Bound states of a network with six attractive vertices and two leads

The wires are AB, AD, BC, BE, CF, EG, EH, FI, GJ, HI of length 1. Half-infinite leads start at E and J. A continuous ψ has the energy ∫ψ′² + Σαψ(vertex)², with α = −3 at C, G, H and I; α = −2 at A and F; α = 0 at B, D and E; α = 2 at J. Count the levels λ = −κ² below the continuum, and bound them.

Bounds on λ and κ are rounded outwards (lower ones down, upper ones up), and for the supersolution κ coth κℓ is rounded down and κ/sinh κℓ up. Percentages and factors come from the printed bounds, and are rounded up.

For given vertex values, named after the vertices, the least energy is approached with ψ linear on the wires and nearly constant on the leads:

3B² − C² + D² + 3E² − G² − H² − I² + 3J² − 2AB − 2AD − 2BC − 2BE − 2CF − 2EG − 2EH − 2FI − 2GJ − 2HI
= (D − A)² − (A + B)² + 3(J − G/3)² − (4/3)(G + 3E/4)² + 4(B − C/4 − E/4)² − (5/4)(C + E/5 + 4F/5)² + (71/20)(E + 4F/71 − 20H/71)² + (56/71)(F + H/14 − 71I/56)² − (9/7)(H + 13I/18)² − (115/72)I².

With five negative squares, there are exactly five negative levels.

Cutting every wire at its midpoint lowers all levels, and forcing ψ = 0 at a vertex's neighbours raises the lowest. Either way, each attractive vertex is left at the centre of a star, whose κ solves one equation.

vertex | cut star | pinned star
A, F | κ[2 tanh(κ/2)] = 2, κ ≤ 1.544 | unbound: Σ1/ℓ = 2 ≥ 2
C, G, H, I | κ[2 tanh(κ/2)] = 3, κ ≤ 1.981 | κ[2 coth(κ)] = 3, κ ≥ 1.28

So −3.93 ≤ λ₁ ≤ −1.63.

For given vertex values, the least energy plus κ²∫ψ² is a quadratic form. Its matrix Q has the diagonal α + κ×(leads) + Σκ coth κℓ and the off-diagonals −κ/sinh κℓ. At κ = 1.8, (κ coth κℓ, κ/sinh κℓ) is (1.901, 0.612) for ℓ = 1. Rounded down and applied to (3, 6, 42, 1, 8, 49, 7, 84, 102, 1), Q gives

A: 1.802×3 − 0.612×(6 + 1) = 1.122
B: 5.703×6 − 0.612×(3 + 42 + 8) = 1.782
C: 0.802×42 − 0.612×(6 + 49) = 0.024
D: 1.901×1 − 0.612×3 = 0.065
E: 7.503×8 − 0.612×(6 + 7 + 84) = 0.66
F: 1.802×49 − 0.612×(42 + 102) = 0.17
G: 0.802×7 − 0.612×(8 + 1) = 0.106
H: 0.802×84 − 0.612×(8 + 102) = 0.048
I: 0.802×102 − 0.612×(49 + 84) = 0.408
J: 5.701×1 − 0.612×7 = 1.417

Such a positive vector with no negative row (a supersolution) makes Q positive semidefinite, so λ₁ ≥ −3.24. In general Q has one negative pivot for each level below −κ². Take the pivots from A to J.

At κ = 1.799 they are 1.80, 5.49, 0.732, 1.68, 7.42, 1.29, 0.750, 0.747, 0.0040, 4.88, and at 1.798 the negative one is I's −0.00050, so −3.2365 ≤ λ₁ ≤ −3.2328.
At κ = 1.537 they are 1.37, 4.71, 0.270, 1.30, 6.45, −0.431, 0.300, 0.282, 0.047, 1.95, and at 1.536 the negative ones are F's −0.45 and I's −0.0082, so −2.3624 ≤ λ₂ ≤ −2.3592.
At κ = 1.421 they are 1.19, 4.35, 0.072, 1.03, 5.84, −7.10, 0.107, 0.037, −12.8, 0.054, and at 1.42 the negative ones are F's −7.3, I's −14 and J's −0.031, so −2.0193 ≤ λ₃ ≤ −2.0164.
At κ = 1.059 they are 0.697, 3.05, −0.532, 0.162, 4.82, 0.736, −0.472, −0.411, 0.121, 0.732, and at 1.058 the negative ones are C's −0.53, G's −0.48, H's −0.41 and J's −16, so −1.1215 ≤ λ₄ ≤ −1.1193.
At κ = 0.818 they are 0.427, 1.76, −1.03, −1.79, 4.36, 1.59, −0.757, −0.712, 0.019, 0.754, and at 0.817 the negative ones are C's −1.0, D's −1.8, G's −0.76, H's −0.71 and J's −0.24, so −0.6692 ≤ λ₅ ≤ −0.6674.

Against those upper bounds, κ² of the deepest cut stars overstates the binding energies by at most 22%, 67%, 95%, a factor of 3.6 and a factor of 3.6, and the supersolution, with κ set just above the numerical ground state's, overstates the first by at most 0.23%.

With R the inverse of the zero-energy form's matrix, changing one α by −1/Rᵥᵥ makes that form singular, and a level passes through zero.

vertex | α | Rᵥᵥ | the count becomes
A | −2 | −4/5 | 4 for α ≥ −3/4
B | 0 | 1/5 | 6 for α < −5
C | −3 | −72/115 | 4 for α ≥ −101/72 ≈ −1.40
D | 0 | 1/5 | 6 for α < −5
E | 0 | 4/23 | 6 for α < −23/4
F | −2 | 4/23 | 6 for α < −31/4
G | −3 | −15/23 | 4 for α ≥ −22/15 ≈ −1.47
H | −3 | −127/115 | 4 for α ≥ −266/127 ≈ −2.09
I | −3 | −72/115 | 4 for α ≥ −101/72 ≈ −1.40
J | 2 | 6/23 | 6 for α < −11/6 ≈ −1.83